Bounding an observable with 2-RDM conditions: 5 electrons in 6 orbitals of Sc(CO)₂

Sc(CO)₂, bent to 120°. It lies in the yz plane. Bond lengths in Å: Sc–C2, Sc–C4 2.02; C2–O3 1.15. We keep 5 electrons in 6 localized ROHF/def2-SVP orbitals of the doublet, and freeze the other 44. Filled in the mean field: 1 = π(C2–O3), 2 = σ(C2–Sc–C4). Half filled: 3 = s(Sc). Empty: 4 = dxy(Sc), 5 = π*(Sc–C2–O3), 6 = dyz(Sc).

H = Σ h_pq E_pq + ½ Σ (pq|rs)(E_pq E_rs − δ_qr E_ps), where E_pq = a_p†a_q + b_p†b_q, and a and b annihilate up and down electrons. Our bounds are for this finite model, defined by these rounded integrals, with h_pq = h_qp, (pq|rs) = (qp|rs) = (rs|pq) and all others zero. Repulsion integrals under 3 were replaced by their mean field. All energies are in millihartree.
h11 = −1836, h22 = −1292, h33 = −969, h44 = −1192, h55 = −1257, h66 = −1140, h12 = −124, h13 = 11, h15 = −50, h16 = 8, h23 = −5, h25 = 90, h26 = −12, h35 = 78, h36 = −8, h56 = 36
(11|11) = 662, (11|22) = 217, (11|33) = 151, (11|44) = 184, (11|55) = 411, (11|66) = 186, (22|22) = 340, (22|33) = 233, (22|44) = 364, (22|55) = 312, (22|66) = 373, (33|33) = 269, (33|44) = 299, (33|55) = 209, (33|66) = 301, (44|44) = 571, (44|55) = 312, (44|66) = 530, (55|55) = 438, (55|66) = 321, (66|66) = 577
(12|12) = 15, (13|13) = 3, (15|15) = 91, (23|23) = 7, (24|24) = 8, (25|25) = 76, (26|26) = 8, (34|34) = 7, (35|35) = 7, (36|36) = 11, (45|45) = 6, (46|46) = 22, (56|56) = 6
(11|12) = 38, (11|13) = −26, (11|15) = 126, (11|16) = −13, (11|23) = 9, (11|25) = −77, (11|26) = 6, (11|35) = −39, (11|36) = 4, (22|12) = −7, (22|13) = 6, (22|15) = −42, (22|16) = 3, (22|25) = 25, (22|35) = −13, (22|56) = 3, (33|12) = −9, (33|13) = 7, (33|15) = −22, (33|16) = 3, (33|23) = −13, (33|25) = 33, (44|12) = −23, (44|13) = 11, (44|15) = −44, (44|16) = 6, (44|23) = −24, (44|25) = 86, (44|35) = −16, (44|56) = 7, (55|12) = 33, (55|15) = −18, (55|16) = −5, (55|23) = 3, (55|25) = −58, (55|26) = 7, (55|35) = −34, (66|12) = −24, (66|13) = 11, (66|15) = −47, (66|16) = 6, (66|23) = −23, (66|25) = 89, (66|35) = −17, (66|56) = 9
(12|15) = −7, (12|23) = 3, (12|25) = −31, (12|26) = 3, (12|35) = −5, (13|15) = −15, (15|16) = −3, (15|25) = 6, (16|25) = 4, (23|25) = −11, (24|45) = 6, (25|26) = −6, (25|35) = 8, (25|36) = −3, (25|56) = 3, (26|56) = 3

We want two-sided bounds on A = E42², twice the amplitude for moving a pair from σ(C2–Sc–C4) to dxy(Sc), in the lowest doublet. Which conditions matter for it? The variational 2-RDM (two-electron reduced density matrix) lower bound, or bootstrap, is a semidefinite program. Its unknowns are the one- and two-body moments (expectation values), and it minimizes ⟨H⟩ under conditions that the true state meets. The moments that it finds, the minimizer, need not be those of any state. They can be taken real, and averaged over spin rotations and the changes of orbitals' signs that leave H unchanged. For an open shell, averaging over rotations makes the program smaller but the bound weaker. We start with the sum rules ⟨N⟩ = 5, ⟨E_pq N⟩ = 5⟨E_pq⟩ and ⟨S²⟩ = ¾, and with ⟨O†O⟩ ≥ 0 for every O that removes two electrons (the P condition), adds two (Q) or moves one (G). To bound A, we minimize ⟨A⟩ or ⟨−A⟩ instead, with the ceiling ⟨H⟩ ≤ −4642.76, which is just above the energy of CISD (up to two electrons moved from 221000). We build several such CI states with the help of the exact eigenvector, and pick one with a small error. At each step we try further conditions, going on to larger ones, up to a limit, if none gains much. We shortlist them by their results, and from that list keep the cheapest that narrows the range at least three quarters as much as the best. Tables also give the gain in the energy bound.

For orbital 1, say, α1 = a1†a1, β1 = b1†b1, α1′ = 1 − α1, n1 = E11, m1 = 2 − n1, q1 = n1 − 1, S1 is its spin, and z1, s1 and d1 project on zero, single and double occupation. A configuration lists the number of electrons in each orbital. We compare with a trial state, here the lowest doublet eigenvector, at −4642.779. Its main configurations, with their weights rounded down, are 221000 97.9%, 201020 1.0%, 021020 0.49%, 201011 0.12%, 211010 0.10%, 202010 0.04%. Numbers are computed in floating point unless they are called proved. Proved bounds are rounded outwards. Unproved energies and gains can be off by 1 in their last digit, as we round them so that they add up. Working uses the printed numbers, an expectation value given without working uses the unrounded moments, and a 0 may be a small number rounded.

The trial state has ⟨A⟩ = −0.0311. Adding λA to H, made Hermitian, would change its energy by λ⟨A⟩ − ½χλ² to second order, with χ = 4.65 per hartree. So actual states with a small extra energy g can shift ⟨A⟩ by about √(2χg). P, Q and G bound the energy by −4643.599, which is g = 0.839 below the ceiling, and that suggests a range of ±0.0883. Diagonalizing H + λA for all λ shows that actual doublet states within that g shift it by −0.0881 and +0.0883 at most.

Step 1. The range is −0.1524 to 0.0634, a width of 0.2158. We always look at the end that is further from the trial state's value. Here that is the lower end, the minimizer of ⟨A⟩. We show a few of the moments, rounded, in units of 10⁻⁴. We mostly pick ones that differ a lot from the trial state's, or that A or a test below depends on.
moment | meaning | trial state | minimizer
n4 | electrons in dxy(Sc) | 5 | 154
z2 | σ(C2–Sc–C4) empty | 131 | 192
m2n4 | holes in σ(C2–Sc–C4) times electrons in dxy(Sc) | 10 | 274
m2n5 | holes in σ(C2–Sc–C4) times electrons in π*(Sc–C2–O3) | 489 | 600
S2·S3 | spin correlation of σ(C2–Sc–C4) and s(Sc) | 1 | 48
E52 | an electron from σ(C2–Sc–C4) to π*(Sc–C2–O3) | −413 | −389
E42² | a pair from σ(C2–Sc–C4) to dxy(Sc) | −311 | −1524
Against the trial state, the minimizer changes the terms of H that move no electrons by +4.98. Among the others, it saves most on moving an electron from σ(C2–Sc–C4) to π*(Sc–C2–O3) (−1.10), then a pair from π(C2–O3) to π*(Sc–C2–O3) (−1.05), then a pair from σ(C2–Sc–C4) to dxy(Sc) (−0.97).

To find the numbered tests, we scan thousands of simple inequalities at the minimizer, and pick a few that it breaks, favouring short ones with a large estimated gain.

(1) An odd number of electrons in π(C2–O3), σ(C2–Sc–C4) and π*(Sc–C2–O3) leaves a net spin. With Y = m1 + m2 − n5 − 1 and T = S1 + S2 + S5, Y + 2Tz is odd, so its square is at least 1, and averaging over rotations gives 3Y² + 4T² ≥ 3.
⟨Y²⟩ = ⟨1 − m1 − m2 + 3 n5 + 2 z1 + 2 z2 + 2 d5 + 2 m1m2 − 2 m1n5 − 2 m2n5⟩ = 10000 − 156 − 405 + 3(376) + 2(64) + 2(192) + 2(174) + 2(82) − 2(286) − 2(600) = 9819
⟨T²⟩ = ⟨¾ s1 + ¾ s2 + ¾ s5 + 2 S1·S2 + 2 S1·S5 + 2 S2·S5⟩ = ¾(28) + ¾(21) + ¾(29) + 2(−4) + 2(−2) + 2(−7) = 32.5
⟨3Y² + 4T² − 3⟩ = 3(9819) + 4(32.5) − 30000 = −413, which is impossible. The trial state gives 29.8.

(2) W = S2·S5 − 3 S2·S3 vanishes unless σ(C2–Sc–C4) has an unpaired electron. If only orbital 5 has one too, W ≥ −¾, and if only 3 has, W ≥ −¾. If both have, W is −½ in the quartet and ½ ± ½√13 in the doublets. So, rounding down, W ≥ −(11/8) s2.
⟨(11/8) s2 + S2·S5 − 3 S2·S3⟩ = (11/8)(21) + (−7) − 3(48) ≈ −122, which is impossible. The trial state gives 12.4.

(3) Let T = S2 + S4, the spin of σ(C2–Sc–C4) and dxy(Sc), and R = S − T. They must couple to spin ½, so T·S = ½(S² + T² − R²) is 0 if T² = 0, and otherwise has these ranges: T² = ¾, −¼ to ¾; T² = 2, −½ to 1. So T² − T·S ≥ 0.
⟨T·R⟩ = ⟨S1·S2 + S2·S3 + S2·S5 + S2·S6 + S1·S4 + S3·S4 + S4·S5 + S4·S6⟩ = −4 + 48 + (−7) + 0 + 0 + 16 + 1 + 0 = 54
With T·S = T² + T·R, ⟨T² − T·S⟩ = ⟨−T·R⟩ = −54, which is impossible. The trial state gives 10.9.

Erdahl's T1 condition is ⟨O†O + OO†⟩ ≥ 0 for any sum O of products of three annihilators. The three-body terms cancel. T2 is like T1, but for products of a creator followed by two annihilators. T2′ extends T2 by letting each of its two squares add its own single annihilators, on any of the same orbitals, to O. Braces limit O to some orbitals. Three sets in braces give the orbitals for each of O's three factors. We can ask that a few orbitals have a positive reduced density matrix, with only the electron numbers and spins that the other orbitals can complete. Its higher moments are new unknowns, shared with any other condition on those orbitals. A triangle inequality says that the probabilities of an occupation pattern on three spin orbitals and of its opposite have a nonnegative sum. The Brillouin conditions are ⟨[H, E_pq]⟩ = 0, which holds in any eigenstate.
A condition's cost is its number of Lagrange multipliers: one for an equation or inequality, and r(r + 1)/2 for each spin block with r rows, which makes 2034 for P, Q and G.
To search for good orbitals for a type of condition, we estimate the gains of many choices for the end that we look at, solve with up to three of the most promising, and list the best for that end. Other candidates may just take the orbitals of a numbered test. In all we solve with 18 conditions, and list 10. From a long list like this one we also drop some at random, but never the best of all for that end.
condition | cost | energy gain | least ⟨A⟩ | greatest ⟨A⟩ | width
(2) alone | 1 | 0.036 | −0.1511 | 0.0607 | 0.2118
(3) alone | 1 | 0.035 | −0.1504 | 0.0609 | 0.2113
Brillouin conditions | 15 | 0.000 | −0.1521 | 0.0633 | 0.2154
(3) for every choice of orbitals | 15 | 0.035 | −0.1502 | 0.0608 | 0.2110
(1) for every choice of orbitals | 20 | 0.113 | −0.1414 | 0.0551 | 0.1965
density matrix of {1,2,5} | 104 | 0.317 | −0.1193 | 0.0391 | 0.1584
T1 on {1,2}{2,5}{1,3,5} | 130 | 0.455 | −0.1052 | 0.0271 | 0.1323
T1 on {1,2,3,5} | 220 | 0.517 | −0.0973 | 0.0218 | 0.1191
T2′ on {2,5,6}†{3}{2,3,5} | 297 | 0.164 | −0.1424 | 0.0511 | 0.1935
all triangle inequalities | 440 | 0.142 | −0.1383 | 0.0528 | 0.1911
The Brillouin conditions close 0% of the energy gap, and under 1% of the range. We keep T1 on {1,2}{2,5}{1,3,5}.

Step 2. We look at the lower end, the minimizer of ⟨A⟩.
moment | meaning | trial state | minimizer
d4 | dxy(Sc) doubly occupied | 3 | 29
n4 | electrons in dxy(Sc) | 5 | 60
m1q3 | holes in π(C2–O3) times excess electrons in s(Sc) | 4 | 41
S2·S3 | spin correlation of σ(C2–Sc–C4) and s(Sc) | 1 | 40
E42² | a pair from σ(C2–Sc–C4) to dxy(Sc) | −311 | −1052

(4) This tests the amplitude for moving an electron from s(Sc) to π*(Sc–C2–O3) with the T1 operators u = a1a3b3, v = a1a3b5 and w = a1b3a5, writing (u,v) for ⟨u†v + vu†⟩.
(u,u) = ⟨α1α3β3 + α1′α3′β3′⟩ = ⟨½ + ½ q3 − ½ s3 − ½ m1q3⟩ = 5000 + ½(−11) − ½(9968) − ½(41) = −10, which is already impossible
(v,v) = ⟨α1α3β5 + α1′α3′β5′⟩ = ⟨¼ m1 + ¼ n5 − ¼ m1q3 − ¼ m1n5 + ¼ q3n5 + ⅓ S1·S3 − ⅓ S1·S5 − ⅓ S3·S5⟩ = ¼(123) + ¼(365) − ¼(41) − ¼(231) + ¼(15) + ⅓(−31) − ⅓(−1) − ⅓(−16) ≈ 53
(w,w) = ⟨α1β3α5 + α1′β3′α5′⟩ = ⟨¼ m1 + ¼ n5 − ¼ m1q3 − ¼ m1n5 + ¼ q3n5 − ⅓ S1·S3 + ⅓ S1·S5 − ⅓ S3·S5⟩ = ¼(123) + ¼(365) − ¼(41) − ¼(231) + ¼(15) − ⅓(−31) + ⅓(−1) − ⅓(−16) ≈ 73
(u,v) = ⟨−b5†b3α1′ + b5†b3α3⟩ = ⟨½ E53 − ½ E53m3 − ⅓ E53m1 + ⅙ E51E13⟩ = ½(53) − ½(99) − ⅓(−8) + ⅙(5) = −19.5
(u,w) = ⟨a5†a3α1′ − a5†a3β3⟩ = ⟨−½ E53 + ½ E53m3 + ⅙ E53m1 + ⅙ E51E13⟩ = −½(53) + ½(99) + ⅙(−8) + ⅙(5) = 22.5
(v,w) = ⟨−a3†b5†b3a5⟩ = ⟨⅔ S3·S5⟩ = ⅔(−16) ≈ −10.7
For O = 5u + v − w, (O,O) = 25(−10) + 53 + 73 + 10(−19.5) − 10(22.5) − 2(−10.7) ≈ −523, which is impossible. The trial state gives 9.7.

(5) The spin of s(Sc) can couple to dxy(Sc) only while that holds one electron, and S3·S4 is −¾ in a singlet and ¼ in a triplet. So S3·S4 ≤ ¼ s4.
⟨¼ s4 − S3·S4⟩ = ¼(2) − 11 = −10.5, which is impossible. The trial state gives 0.

Doublet or quartet limits O to that spin.
We solve with 11 conditions, and list 7.
condition | cost | energy gain | least ⟨A⟩ | greatest ⟨A⟩ | width
(4) alone | 1 | 0.035 | −0.0998 | 0.0244 | 0.1242
Brillouin conditions | 15 | 0.001 | −0.1049 | 0.0270 | 0.1319
(5) for every choice of orbitals | 30 | 0.013 | −0.1031 | 0.0260 | 0.1291
T1 on {1,3,5} | 37 | 0.043 | −0.0991 | 0.0237 | 0.1228
density matrix of {1,3,5} | 104 | 0.122 | −0.0906 | 0.0159 | 0.1065
quartet T2 on {1,2,3,5} | 300 | 0.061 | −0.0973 | 0.0221 | 0.1194
quartet T2 on {1,2,5}†{1,3,5,6}{2,3,5,6} | 465 | 0.098 | −0.0943 | 0.0166 | 0.1109
We keep the density matrix of {1,3,5}.

Step 3. We look at the lower end, the minimizer of ⟨A⟩.
moment | meaning | trial state | minimizer
n4 | electrons in dxy(Sc) | 5 | 48
z2 | σ(C2–Sc–C4) empty | 131 | 150
m2n4 | holes in σ(C2–Sc–C4) times electrons in dxy(Sc) | 10 | 91
S3·S4 | spin correlation of s(Sc) and dxy(Sc) | 0 | 8
E42² | a pair from σ(C2–Sc–C4) to dxy(Sc) | −311 | −906

(6) This tests the amplitude for moving an electron from σ(C2–Sc–C4) to s(Sc) with the T2′ operators u = a2E23, v = E23a3 and w = m2a3.
(u,u) = ⟨m2 − z2 − 2 S2·S3⟩ = 318 − 150 − 2(13) = 142
(v,v) = ⟨½ − ½ q3 − ½ s3 + ½ m2q3⟩ = 5000 − ½(−7) − ½(9974) + ½(−5) = 14
(w,w) = ⟨m2 + 2 z2⟩ = 318 + 2(150) = 618
(u,v) = ⟨−½ E32 + ½ E32n3 + E32m2⟩ = −½(26) + ½(66) + (−6) = 14
(u,w) = ⟨½ m2 + z2⟩ = ½(318) + 150 = 309
(v,w) = ⟨½ E32 − ½ E32n3 + ½ E32m2⟩ = ½(26) − ½(66) + ½(−6) = −23
For O = 4u − 3v − 2w, (O,O) = 16(142) + 9(14) + 4(618) − 24(14) − 16(309) + 12(−23) = −686, which is impossible. The trial state gives 333.

(7) While dxy(Sc) holds one electron, the other orbitals have spin 0 or 1, to make ½ in all. Then S4·S = ½(S² + S4² − (S − S4)²) is ¾ or −¼. So S4·S ≤ ¾ s4.
⟨S4·S⟩ = ⟨¾ s4 + S1·S4 + S2·S4 + S3·S4 + S4·S5 + S4·S6⟩ = ¾(6) + (−2) + 0 + 8 + 1 + 0 = 11.5
⟨¾ s4 − S4·S⟩ = ¾(6) − 11.5 = −7, which is impossible. The trial state gives 0.

We solve with 28 conditions, and list 10.
condition | cost | energy gain | least ⟨A⟩ | greatest ⟨A⟩ | width
(7) for every choice of orbitals | 6 | 0.004 | −0.0896 | 0.0155 | 0.1051
Brillouin conditions | 15 | 0.003 | −0.0903 | 0.0156 | 0.1059
T2′ on {2}†{3}{2,3} | 29 | 0.007 | −0.0895 | 0.0153 | 0.1048
T2 on {2,3,5} | 423 | 0.034 | −0.0853 | 0.0130 | 0.0983
T1 on {1,2,4,5,6} | 875 | 0.038 | −0.0841 | 0.0117 | 0.0958
density matrices of {2,3,4,5} and {2,3,5,6} | 1692 | 0.127 | −0.0716 | 0.0005 | 0.0721
quartet T2 on {1,2,5,6}†{1,3,4,5,6}{2,3,4,5,6} | 1830 | 0.079 | −0.0802 | 0.0060 | 0.0862
T2′ on {2,3,5,6}†{1,2}{1,2,3,5} | 1921 | 0.124 | −0.0714 | 0.0027 | 0.0741
T2 on {2,3,5,6} | 2380 | 0.078 | −0.0811 | 0.0071 | 0.0882
all of T1 | 2695 | 0.110 | −0.0734 | 0.0036 | 0.0770
We keep the density matrices of {2,3,4,5} and {2,3,5,6}.

For comparison, we add whole conditions to P, Q and G in place of ours.
condition | cost | energy gap | width | width with the Brillouin conditions too
all of T1 | 2695 | 0.166 | 0.0853 | 0.0852
all of T2′ | 30201 | 0.007 | 0.0311 | 0.0310

For the member of the multiplet with Sz = S, which S₊ annihilates, instead of the average over rotations, P, Q and G alone would cost 5772 and leave an energy gap of 0.289.

For the conditions that we kept, the Lagrange multipliers write A and −A as constants plus terms with nonnegative expectation values (sum-of-squares certificates, too long to print). Rounding them and the trial state, checking in exact arithmetic and rounding the result outwards proves −0.0716 ≤ ⟨A⟩ ≤ 0.0005.